Raising a 2-RDM bound without knowing the answer: one Cl–F σ bond and one lone pair of ClF at 1.90 Å

ClF, with its nuclei 1.90 Å apart along z. We keep 4 electrons in 6 localized RHF/cc-pVDZ orbitals, and freeze the other 22. Filled in the mean field: 1 = σ(Cl–F), 2 = px(Cl). Empty: 3 = σ*(Cl–F), 4 = outer d(Cl) + sp(F), 5 = outer px(Cl), 6 = outer dxz(Cl). Outer orbitals lie beyond the valence shells.

H = Σ h_pq E_pq + ½ Σ (pq|rs)(E_pq E_rs − δ_qr E_ps), where E_pq = a_p†a_q + b_p†b_q, and a and b annihilate up and down electrons. Our bounds are for this finite model, defined by these rounded integrals, with h_pq = h_qp, (pq|rs) = (qp|rs) = (rs|pq) and all others zero. Repulsion integrals under 10 were replaced by their mean field. All energies are in millihartree.
h11 = −2082, h22 = −1779, h33 = −1693, h44 = −796, h55 = −733, h66 = −838, h13 = −54, h14 = −36, h25 = 237, h26 = −58, h34 = −86, h56 = 67
(11|11) = 643, (11|22) = 359, (11|33) = 540, (11|44) = 429, (11|55) = 323, (11|66) = 400, (22|22) = 542, (22|33) = 409, (22|44) = 504, (22|55) = 442, (22|66) = 529, (33|33) = 515, (33|44) = 450, (33|55) = 356, (33|66) = 446, (44|44) = 514, (44|55) = 412, (44|66) = 506, (55|55) = 393, (55|66) = 428, (66|66) = 572
(12|12) = 12, (13|13) = 193, (14|14) = 45, (16|16) = 34, (23|23) = 22, (24|24) = 93, (25|25) = 78, (26|26) = 90, (34|34) = 63, (35|35) = 14, (36|36) = 52, (45|45) = 20, (46|46) = 17, (56|56) = 22
(11|13) = −132, (11|25) = −63, (11|26) = 48, (11|34) = 111, (11|56) = −27, (22|13) = 101, (22|14) = 18, (22|25) = −112, (22|26) = −27, (22|56) = −24, (33|13) = −49, (33|25) = −79, (33|26) = 11, (33|34) = 67, (33|56) = −28, (44|13) = 59, (44|14) = 16, (44|25) = −100, (44|26) = −13, (44|34) = 16, (44|56) = −27, (55|13) = 74, (55|14) = 16, (55|25) = −74, (55|56) = −20, (66|13) = 103, (66|14) = 20, (66|25) = −106, (66|26) = −36, (66|56) = −29
(12|16) = 10, (12|23) = 15, (13|14) = 53, (13|25) = −38, (13|26) = −16, (13|34) = −56, (13|56) = −17, (14|25) = −13, (14|26) = 18, (14|34) = 10, (14|56) = −10, (15|36) = −11, (16|23) = 11, (16|24) = −31, (16|35) = −15, (16|36) = 40, (23|24) = −14, (23|35) = −10, (23|36) = 10, (24|35) = 17, (24|36) = −42, (24|45) = −30, (25|56) = 16, (26|34) = 31, (26|56) = −24, (35|36) = −19, (36|45) = 14

We want a good lower bound on the energy E of the lowest singlet, and will compare with a trial state only at the end. The variational 2-RDM (two-electron reduced density matrix) lower bound, or bootstrap, is a semidefinite program. Its unknowns are the one- and two-body moments (expectation values), and it minimizes ⟨H⟩ under conditions that the true state meets. The moments that it finds, the minimizer, need not be those of any state. They can be taken real, and averaged over spin rotations and the changes of orbitals' signs that leave H unchanged. We start with the sum rules ⟨N⟩ = 4, ⟨E_pq N⟩ = 4⟨E_pq⟩ and ⟨S²⟩ = 0, and with ⟨O†O⟩ ≥ 0 for every O that removes two electrons (the P condition), adds two (Q) or moves one (G). At each step we try further conditions, going on to larger ones, up to a limit, if none gains much. We shortlist them by their results, and from that list keep the cheapest that gains at least two thirds as much as the best.

For orbital 1, say, n1 = E11, m1 = 2 − n1, S1 is its spin, and z1 and s1 project on zero and single occupation. Numbers are computed in floating point unless they are called proved. Proved bounds are rounded outwards. Unproved energies and gains can be off by 1 in their last digit, as we round them so that they add up. Working uses the printed numbers, an expectation value given without working uses the unrounded moments, and a 0 may be a small number rounded.

Step 1. P, Q and G give −5192.874. We show a few of the moments, rounded, in units of 10⁻⁴.
moment | meaning | minimizer
n3 | electrons in σ*(Cl–F) | 1059
m1 | holes in σ(Cl–F) | 1049
m2 | holes in px(Cl) | 206
m1n3 | holes in σ(Cl–F) times electrons in σ*(Cl–F) | 1992
m2n3 | holes in px(Cl) times electrons in σ*(Cl–F) | 215
m1m2 | holes in σ(Cl–F) times holes in px(Cl) | 165
S1·S3 | spin correlation of σ(Cl–F) and σ*(Cl–F) | −26
S1·S6 | spin correlation of σ(Cl–F) and outer dxz(Cl) | −18
S2·S3 | spin correlation of px(Cl) and σ*(Cl–F) | −15
E31² | a pair from σ(Cl–F) to σ*(Cl–F) | −4229
E42² | a pair from px(Cl) to orbital 4 | −924
E62² | a pair from px(Cl) to outer dxz(Cl) | −878

Erdahl's T1 condition is ⟨O†O + OO†⟩ ≥ 0 for any sum O of products of three annihilators. The three-body terms cancel. T2 is like T1, but for products of a creator followed by two annihilators. The negative eigenvalues of the whole T1 matrix, over spin orbitals, add up to −171 in those units, with most weight on products of the orbitals 113 (10%), 115 (10%), 123 (9%) and 134 (6%). Those of T2 add up to −1568, led by 3†13 (5%), 3†15 (4%), 1†23 (4%) and 1†13 (3%).

To find the numbered tests, we scan thousands of simple inequalities at the minimizer, and pick a few that it breaks, favouring short ones with a large estimated gain.

(1) The spin of σ*(Cl–F) can couple to outer dxz(Cl) only while that holds one electron, and S3·S6 is −¾ in a singlet and ¼ in a triplet. So S3·S6 ≤ ¼ s6.
⟨¼ s6 − S3·S6⟩ = ¼(21) − 8 = −2.75, which is impossible.

(2) W = 2 S1·S6 + S2·S6 vanishes unless outer dxz(Cl) has an unpaired electron. If only orbital 1 has one too, W ≥ −3/2, and if only 2 has, W ≥ −¾. If both have, W is ¾ in the quartet and −¾ ± ½√3 in the doublets. So, rounding down, W ≥ −(13/8) s6.
⟨(13/8) s6 + 2 S1·S6 + S2·S6⟩ = (13/8)(21) + 2(−18) + (−8) ≈ −9.9, which is impossible.

T2′ extends T2 by letting each of its two squares add its own single annihilators, on any of the same orbitals, to O. Braces limit O to some orbitals. Three sets in braces give the orbitals for each of O's three factors. Doublet or quartet limits O to that spin. We can ask that a few orbitals have a positive reduced density matrix, with only the electron numbers and spins that the other orbitals can complete. Its higher moments are new unknowns, shared with any other condition on those orbitals.
A condition's cost is its number of Lagrange multipliers: one for an equation or inequality, and r(r + 1)/2 for each spin block with r rows, which makes 2034 for P, Q and G. Its least eigenvalue is that of its matrix at the current minimizer, in the moments' units, with a row for each distinct product of operators. Its gain is the rise in the bound when we add it and solve again. A density matrix has a row for each allowed state. Higher moments are chosen to make the least eigenvalue as large as possible, even where kept conditions share them.
To search for good orbitals for a type of condition, we estimate the gains of many choices, solve with up to three of the most promising, and list the best. Other candidates may just take the orbitals of a numbered test. In all we solve with 32 conditions, and list 12. From a long list like this one we also drop some at random, but never the best of all.
condition | cost | least eigenvalue | gain
density matrix of {3,6} | 15 | −1.3 | 0.023
T2′ on {1,6} | 81 | −1.2 | 0.010
density matrix of {1,2,6} | 91 | −0.89 | 0.216
(2) for every choice of orbitals | 120 | – | 0.067
T2 on {1,3}†{1,3}{3,4} | 126 | −6.5 | 0.152
T1 on {1,2}{1,3}{2,3,4} | 130 | −7.1 | 0.074
doublet T2 on {2,5}†{1,3}{1,3,4} | 136 | −9.3 | 0.091
T1 on {1,2,3,4} | 220 | −11 | 0.213
T2 on {1,3,4}†{1,3}{3,4} | 276 | −8.5 | 0.291
T2′ on {1,3,4,6}†{1}{3,4,6} | 606 | −12 | 0.403
T2′ on {1,3,4} | 606 | −9.2 | 0.329
doublet T2 on {2,4,6}†{1,3}{1,3,4,6} | 666 | −11 | 0.285
We keep T2 on {1,3,4}†{1,3}{3,4}, and the bound rises to −5192.583.

Step 2. From here on we mostly pick moments that have changed a lot, or that a test below depends on.
moment | meaning | last minimizer | minimizer
S1·S6 | spin correlation of σ(Cl–F) and outer dxz(Cl) | −18 | −19
S2·S3 | spin correlation of px(Cl) and σ*(Cl–F) | −15 | −22
S3·S4 | spin correlation of σ*(Cl–F) and orbital 4 | −9 | −12
E31² | a pair from σ(Cl–F) to σ*(Cl–F) | −4229 | −4239
E61E42 | electrons from σ(Cl–F) to outer dxz(Cl) and from px(Cl) to orbital 4 | 616 | 673

The negative eigenvalues of T1 add up to −121, led by 115 (16%), 123 (9%), 136 (8%) and 116 (8%). Those of T2 add up to −1227, led by 3†15 (6%), 3†13 (4%), 1†23 (4%) and 3†16 (4%).

(3) The spin of outer dxz(Cl) can't pair fully with σ(Cl–F) and px(Cl) at once. They have spin j ≤ 1, and its product with a spin ½ is at least −(j + 1)/2. So S6·(S1 + S2) ≥ −s6.
⟨s6 + S1·S6 + S2·S6⟩ = 22 + (−19) + (−8) = −5, which is impossible.

(4) An odd number of electrons in σ(Cl–F) leaves a net spin. With Y = m1 − 1 and T = S1 + 2 S6, Y + 2Tz is odd, so its square is at least 1, and averaging over rotations gives 3Y² + 4T² ≥ 3.
⟨Y²⟩ = ⟨1 − m1 + 2 z1⟩ = 10000 − 1049 + 2(497) = 9945
⟨T²⟩ = ⟨¾ s1 + 3 s6 + 4 S1·S6⟩ = ¾(55) + 3(22) + 4(−19) ≈ 31
⟨3Y² + 4T² − 3⟩ = 3(9945) + 4(31) − 30000 = −41, which is impossible.

We solve with 13 conditions, and list 8.
condition | cost | least eigenvalue | gain
(4) alone | 1 | – | 0.032
(3) alone | 1 | – | 0.080
density matrix of {1,6} | 15 | −0.45 | 0.032
T2 on {2,6}†{1}{2,6} | 46 | −3.8 | 0.117
quartet T1 | 210 | 0.16 | 0.000
doublet T2 on {4,6}†{1,3}{1,4,6} | 253 | −6.8 | 0.121
T1 on {1,3}{1,2,3,4}{2,3,4,5,6} | 1008 | −13 | 0.417
T2′ on {2,3,4,6}†{1,2}{4,6} | 1039 | −6.6 | 0.262
We keep T1 on {1,3}{1,2,3,4}{2,3,4,5,6}, and the bound rises to −5192.166.

Step 3.
moment | meaning | last minimizer | minimizer
n5 | electrons in outer px(Cl) | 54 | 51
m2n3 | holes in px(Cl) times electrons in σ*(Cl–F) | 207 | 151
n3n5 | electrons in σ*(Cl–F) times electrons in outer px(Cl) | 63 | 25
E41² | a pair from σ(Cl–F) to orbital 4 | −383 | −415
E42² | a pair from px(Cl) to orbital 4 | −870 | −891

The negative eigenvalues of T1 add up to −45, led by 224 (15%), 226 (13%), 225 (12%) and 114 (11%). Those of T2 add up to −612, led by 3†13 (4%), 1†13 (3%), 2†13 (3%) and 5†15 (3%).

(5) The spin of px(Cl) can couple to outer px(Cl) only while that holds one electron. So S2·S5 ≥ −¾ s5.
⟨¾ s5 + S2·S5⟩ = ¾(12) + (−11) = −2, which is impossible.

We solve with 15 conditions, and list 9.
condition | cost | least eigenvalue | gain
density matrix of {2,5} | 15 | −0.37 | 0.033
(5) for every choice of orbitals | 30 | – | 0.033
doublet T2 on {3,4,6}†{4,6}{3,4,6} | 300 | −2.0 | 0.027
density matrices of {1,2,5}, {2,3,5}, {2,5,6} and {3,4,6} | 364 | −0.37 | 0.150
T2 on {4,5,6}†{2}{3,4,5,6} | 378 | −2.0 | 0.060
T2′ on {2,3,4,6}†{1,2}{4,6} | 1039 | −2.3 | 0.063
T2′ on {1,3,4}†{2,6}{1,3,4} | 1252 | −2.6 | 0.158
all of T1 | 2695 | −6.4 | 0.311
T2 on {1,2,3,4,5,6}†{1,3}{1,3,4,6} | 3093 | −5.4 | 0.239
We keep all of T1, and the bound rises to −5191.855.

Step 4. The unit is now 10⁻⁵.
moment | meaning | last minimizer | minimizer
n6 | electrons in outer dxz(Cl) | 625 | 612
S1·S6 | spin correlation of σ(Cl–F) and outer dxz(Cl) | −132 | −135
S2·S3 | spin correlation of px(Cl) and σ*(Cl–F) | −154 | −118
S3·S5 | spin correlation of σ*(Cl–F) and outer px(Cl) | −3 | −26
E31E41 | electrons from σ(Cl–F) to σ*(Cl–F) and from σ(Cl–F) to orbital 4 | −4888 | −5030

The negative eigenvalues of T2 add up to −4157, led by 3†13 (5%), 1†13 (4%), 6†26 (3%) and 1†12 (3%).

(6) W = 3 S2·S6 + 2 S1·S6 vanishes unless outer dxz(Cl) has an unpaired electron. If only orbital 2 has one too, W ≥ −9/4, and if only 1 has, W ≥ −3/2. If both have, W is 5/4 in the quartet and −5/4 ± ½√7 in the doublets. So, rounding down, W ≥ −(21/8) s6.
⟨(21/8) s6 + 3 S2·S6 + 2 S1·S6⟩ = (21/8)(201) + 3(−96) + 2(−135) ≈ −30, which is impossible.

We solve with 9 conditions, and list 6.
condition | cost | least eigenvalue | gain
(6) alone | 1 | – | 0.006
(6) for every choice of orbitals | 120 | – | 0.020
density matrices of {1,2,6}, {1,3,6}, {2,3,5} and {3,4,6} | 364 | −4.4 | 0.136
T2′ on {3,4,6} | 606 | −23 | 0.035
T2 on {1,2,3,4,5,6}†{1,3}{1,3,4,6} | 3093 | −46 | 0.198
doublet T2 on {3,4,5,6}†{4,5,6}{1,2,3,4} | 4278 | −46 | 0.122
We keep the density matrices of {1,2,6}, {1,3,6}, {2,3,5} and {3,4,6}, and the bound rises to −5191.719.

Step 5. The unit is now 10⁻⁴.
moment | meaning | last minimizer | minimizer
m1m2 | holes in σ(Cl–F) times holes in px(Cl) | 98 | 84
S1·S6 | spin correlation of σ(Cl–F) and outer dxz(Cl) | −14 | −10
S3·S6 | spin correlation of σ*(Cl–F) and outer dxz(Cl) | 5 | 2
E31² | a pair from σ(Cl–F) to σ*(Cl–F) | −4227 | −4234
E32² | a pair from px(Cl) to σ*(Cl–F) | −588 | −618

The negative eigenvalues of T2 add up to −293, led by 3†13 (6%), 1†13 (4%), 1†12 (4%) and 4†24 (4%).

We solve with 6 conditions, and list 4.
condition | cost | least eigenvalue | gain
density matrices of {1,2,3,4} and {1,3,4,6} | 1014 | −0.27 | 0.359
T2 on {1,2,3,4,5,6}†{1,3}{1,3,4,6} | 3093 | −2.5 | 0.105
T2′ on {1,2,3,4,5,6}†{1,3,6}{1,3,4,6} | 5919 | −4.0 | 0.152
T2 on {1,2,3,4,6}†{1,4,6}{1,2,3,4} | 6085 | −3.2 | 0.195
We keep the density matrices of {1,2,3,4} and {1,3,4,6}, and the bound rises to −5191.360.

Step 6.
moment | meaning | last minimizer | minimizer
m2 | holes in px(Cl) | 193 | 179
m2n3 | holes in px(Cl) times electrons in σ*(Cl–F) | 134 | 102
S2·S3 | spin correlation of px(Cl) and σ*(Cl–F) | −10 | −5
E43² | a pair from σ*(Cl–F) to orbital 4 | 99 | 79
E41E62 | electrons from σ(Cl–F) to orbital 4 and from px(Cl) to outer dxz(Cl) | −504 | −545

The whole T1 matrix has hardly any negative part. The negative eigenvalues of T2 add up to −196, led by 3†13 (5%), 1†12 (4%), 2†13 (4%) and 5†35 (3%).

We solve with 8 conditions, and list 7.
condition | cost | least eigenvalue | gain
quartet T1 | 210 | 0.69 | 0.000
quartet T2 | 4095 | −3.7 | 0.274
T2 on {1,2,3,4,6}†{1,4,6}{1,2,3,4} | 6085 | −1.3 | 0.038
T2′ on {1,2,4,5,6}†{1,2}{1,2,3,4,5,6} | 7363 | −1.9 | 0.111
doublet T2 on {1,2,3,4,5,6}†{1,2,3}{1,2,3,5,6} | 8001 | −1.9 | 0.034
T2′ on {1,2,3,4,6} | 10455 | −3.7 | 0.172
T2′ on {1,2,3,4,5,6}†{1,2,3}{1,2,3,4,5,6} | 17853 | −8.5 | 0.463
We keep T2′ on {1,2,3,4,5,6}†{1,2,3}{1,2,3,4,5,6}, and the bound rises to −5190.897.

We stop here, as the conditions have grown too costly.

How much is still missing? The bound has risen by 1.977, while the sum of T2's negative eigenvalues, in units of 10⁻⁴, has gone from −1568 to −10. But that sum can't see what T2 itself misses, so a small one doesn't mean a small gap. To know, we need an upper bound.
A configuration lists the number of electrons in each orbital. The upper bound comes from a trial state, here the lowest singlet eigenvector, at −5190.818. Its main configurations, with their weights rounded down, are 220000 93.9%, 022000 4.6%, 121000 0.19%, 200200 0.16%, 200002 0.16%, 200020 0.15%. So the gap was 2.056 and is now 0.079, with 96% of it closed.

These six additions cost 23210. Leaving out each addition in turn would lose 0.000, 0.000, 0.001, 0.002, 0.026 and 0.463. So T1 on {1,3}{1,2,3,4}{2,3,4,5,6}, for one, could now be dropped. For comparison, P, Q and G would leave 1.044 with all of T1 at a cost of 2695, or 0.018 with all of T2′ at a cost of 30201.

For the conditions that we kept, the Lagrange multipliers write H as a constant plus terms with nonnegative expectation values (a sum-of-squares certificate, too long to print). Rounding them and the trial state, checking in exact arithmetic and rounding the result outwards proves −5190.898 ≤ E ≤ −5190.817.
Evaluating the certificate in the trial state shows where the remaining gap is, rounded so as to add up: 0.002 in P, 0.034 in G, 0.001 in all of T1, 0.001 in the density matrices of {1,2,6}, {1,3,6}, {2,3,5} and {3,4,6}, 0.005 in the density matrices of {1,2,3,4} and {1,3,4,6} and 0.036 in T2′ on {1,2,3,4,5,6}†{1,2,3}{1,2,3,4,5,6}. The other conditions have under 0.001 each.